Choosing moments to bound the energy of a seven-site cluster with 11 bonds in the Hubbard model

The seven sites have one orbital each, and the 11 bonds are 1–2–3–4–5–6, 1–4, 1–7, 2–5, 3–5, 3–6 and 3–7. The Hamiltonian is H = −t Σ hᵢⱼ + U Σ nᵢ↑nᵢ↓, where hᵢⱼ = Σσ (c†ᵢσ cⱼσ + h.c.) hops along a bond. Here t = −1 and U = 8, so energies are in units of |t|.

E₀ is the lowest energy of this finite lattice model with four electrons. Which of 12 families of constraints raise a lower bound on it most cheaply?

Bounds are rounded outwards (lower ones down, upper ones up), and in the table of candidates, shares between 1.5% and 2% are rounded down. Unless stated otherwise, gaps and percentages come from the printed numbers.

The one-electron levels are −2.674, −1.331, −0.677, 0, 0.228, 1.076 and 3.378, so four free electrons close a shell below a gap of 0.654, at a total of −8.01. With the interaction, the best determinant found, with Sᶻ = 1, gives E₀ ≤ −5.007, and a Lanczos vector of spin 1 over 441 determinants gives E₀ ≤ −5.914. Their difference, 0.907, serves as the correlation energy.

A ground state makes the matrix ⟨A†B⟩ positive semidefinite for A, B in any list of operators, and has ⟨A†(Σnᵢ − 4)⟩ = 0, so the least ⟨H⟩ under these conditions is a lower bound. The first list has 1, cᵢσ, nᵢ, nᵢ↑nᵢ↓, cᵢ↑cᵢ↓, the spins Sᵢ and their adjoints. Averaging over spin rotations and the symmetry (2↔4) leaves 123 unknown moments, and the bound is −7.953. No state has the optimal moments found. They make site 5 empty, single and double with probabilities p₀ = 0.000, p₁ = 1.000 and p₂ = 0.000, for which Cauchy–Schwarz limits √(⟨h₂₅⟩² + ⟨h₃₅⟩² + ⟨h₄₅⟩² + ⟨h₅₆⟩²) to √(8p₁)(√p₀ + √p₂) = 0.00, yet they have √(0.910² + 0.857² + 0.910² + 0.802²) = 1.74.

At site 1 the equations of motion are
  [c₁↑, H] = c₂↑ + c₄↑ + c₇↑ + 8n₁↓c₁↑,
  [n₁↓c₁↑, H] = 8n₁↓c₁↑ + (n₁↓c₂↑ − S⁻₁c₂↓ + c†₂↓c₁↑c₁↓) + (n₁↓c₄↑ − S⁻₁c₄↓ + c†₄↓c₁↑c₁↓) + (n₁↓c₇↑ − S⁻₁c₇↓ + c†₇↓c₁↑c₁↓).
They suggest some of these 12 candidates, each taken together with adjoints, spin-rotated images and i ↔ j:
- Hubbard operators: nᵢ↓cᵢ↑ on the 7 sites
- spin-flip hops: c†ᵢ↑cⱼ↓ on the 11 bonds
- triplet pairs: cᵢ↑cⱼ↑ on the 11 bonds
- spin-dressed electrons: Sᶻᵢcⱼ↑ + S⁻ᵢcⱼ↓ on the 11 bonds
- charge-dressed electrons: nᵢcⱼ↑ on the 11 bonds
- pair-dressed holes: c†ⱼ↓cᵢ↑cᵢ↓ on the 11 bonds
- electron triples: cᵢ↑cᵢ↓cⱼ↑ on the 11 bonds
- assisted hops: Σσ (nᵢ,−σ − ½)c†ᵢσ cⱼσ on the 11 bonds
- distant spin dressings: Sᶻᵢcₖ↑ + S⁻ᵢcₖ↓ on the 9 pairs i, k two bonds apart
- distant pair dressings: c†ₖ↓cᵢ↑cᵢ↓ on the 9 pairs i, k two bonds apart
- two-site density matrices: ρ ⪰ 0 on the 11 bonds
- three-site density matrices: ρ ⪰ 0 on the 21 connected triples

Each round tries every candidate left. The table gives the share of the remaining gap that it closes, and in brackets the moments that it adds. Of those that close at least 2% and a third of the round's largest share, the best per added moment is kept. A row ends when its family is kept. We stop after six rounds. Figures for sets whose bounds aren't printed use unrounded values.

candidate | round 1 | round 2 | round 3 | round 4 | round 5 | round 6
Hubbard operators | 54% (47)
spin-flip hops | 1.9% (119) | 0% (103) | 0% (76) | 0% (68) | 0% (50) | <0.1% (32)
triplet pairs | 0% (34) | 0% (34) | 0% (34) | 0% (34) | 0% (16) | 0% (16)
spin-dressed electrons | 0% (212) | 63% (246)
charge-dressed electrons | 12% (204) | 27% (238) | 16% (358) | 16% (424)
pair-dressed holes | 36% (189) | 11% (243) | 10% (357) | 9% (434) | 15% (554) | 23% (401)
electron triples | 0% (194) | 0% (178) | 0.3% (160) | 0.3% (160) | 0.5% (142) | 1% (64)
assisted hops | 26% (458) | 15% (427) | 1% (415) | 1% (415) | 1% (322) | 3% (160)
distant spin dressings | 0% (154) | 27% (179) | 43% (297)
distant pair dressings | 18% (138) | 6% (182) | 4% (306) | 8% (362) | 14% (479) | 16% (404)
two-site density matrices | 20% (24) | 7% (0) | 1% (0) | 1% (0) | 0.3% (0) | 0% (0)
three-site density matrices | 48% (918) | 44% (874) | 33% (724) | 20% (682) | 20% (554)

round | added | moments | largest block | seconds for the kept set | E₀ ≥ | gap/correlation energy
1 | Hubbard operators | 170 | 12 | 0.05 | −6.844 | 103%
2 | spin-dressed electrons | 416 | 28 | 0.1 | −6.260 | 38%
3 | distant spin dressings | 713 | 41 | 0.5 | −6.111 | 22%
4 | charge-dressed electrons | 1137 | 57 | 1.5 | −6.079 | 18%
5 | three-site density matrices | 1691 | 57 | 4.2 | −6.046 | 15%
6 | pair-dressed holes | 2092 | 73 | 7.0 | −6.016 | 11%

The spin-dressed electrons work together with the Hubbard operators: they raise the bound by under 0.001 in round 1, but by 0.584 in round 2. Once the Hubbard operators are in, the gain from pair-dressed holes falls from 0.737 to 0.099. Leaving one family out of the final set multiplies its gap by 2.4 (Hubbard operators), 2.9 (spin-dressed electrons), 1.68 (distant spin dressings), 1.24 (charge-dressed electrons), 1.39 (three-site density matrices) and 1.29 (pair-dressed holes).

Here are some uncertified moments of the optima found, beside the symmetry-averaged trial state's. Spin correlations are left out where the energy needn't fix them yet.

moment | round 1 | round 2 | round 6 | trial state
⟨n₁⟩ | 0.604 | 0.573 | 0.576 | 0.567
⟨n₂⟩ | 0.384 | 0.452 | 0.457 | 0.468
⟨n₃⟩ | 0.724 | 0.633 | 0.629 | 0.636
⟨n₅⟩ | 0.726 | 0.670 | 0.670 | 0.665
⟨n₆⟩ | 0.706 | 0.674 | 0.728 | 0.762
⟨n₇⟩ | 0.474 | 0.546 | 0.482 | 0.434
⟨n₁↑n₁↓⟩ | 0.008 | 0.013 | 0.014 | 0.018
⟨n₂↑n₂↓⟩ | 0.004 | 0.006 | 0.007 | 0.008
⟨n₃↑n₃↓⟩ | 0.010 | 0.015 | 0.015 | 0.017
⟨n₅↑n₅↓⟩ | 0.002 | 0.009 | 0.008 | 0.007
⟨n₆↑n₆↓⟩ | 0.004 | 0.004 | 0.003 | 0.003
⟨n₇↑n₇↓⟩ | 0.002 | 0.005 | 0.005 | 0.006
⟨h₁₂⟩ | −0.780 | −0.757 | −0.758 | −0.814
⟨h₁₇⟩ | −0.759 | −0.743 | −0.737 | −0.706
⟨h₂₃⟩ | −0.386 | −0.466 | −0.440 | −0.402
⟨h₂₅⟩ | −0.649 | −0.599 | −0.589 | −0.570
⟨h₃₅⟩ | −0.341 | −0.285 | −0.292 | −0.338
⟨h₃₆⟩ | −0.751 | −0.591 | −0.587 | −0.639
⟨h₃₇⟩ | −0.924 | −0.829 | −0.758 | −0.751
⟨S₁·S₂⟩ | – | −0.067 | −0.088 | −0.107
⟨S₁·S₇⟩ | – | −0.071 | −0.059 | −0.057
⟨S₂·S₃⟩ | – | −0.025 | −0.017 | −0.011
⟨S₂·S₅⟩ | – | −0.040 | −0.046 | −0.044
⟨S₃·S₅⟩ | – | 0.057 | 0.048 | 0.064
⟨S₃·S₆⟩ | – | −0.005 | −0.004 | 0.016

With the multipliers checked in interval arithmetic, the families kept give −6.016 ≤ E₀ ≤ −5.914. For other values of U, here is the bracket with the first list and Hubbard operators, and the share of it that one more family closes.

U | −8 | −2 | 1 | 2 | 4 | 16
E₀ ≤ | −18.534 | −9.826 | −7.362 | −6.885 | −6.320 | −5.608
E₀ ≥ | −19.123 | −10.016 | −7.469 | −7.247 | −7.047 | −6.685
spin-flip hops | 0% | 0% | 0% | 0% | 0% | 0%
triplet pairs | 0% | 0% | 0% | 0% | 0% | 0%
spin-dressed electrons | 20% | 41% | 73% | 67% | 59% | 64%
charge-dressed electrons | 57% | 49% | 44% | 29% | 25% | 30%
pair-dressed holes | 21% | 22% | 29% | 17% | 13% | 7%
electron triples | 0% | 0% | 0% | 0% | 0% | 0%
assisted hops | 9% | 0.3% | 4% | 6% | 10% | 20%
distant spin dressings | 6% | 19% | 51% | 45% | 33% | 22%
distant pair dressings | 8% | 18% | 19% | 12% | 8% | 3%
two-site density matrices | 11% | 3% | 9% | 7% | 7% | 8%
three-site density matrices | 56% | 56% | 64% | 55% | 44% | 41%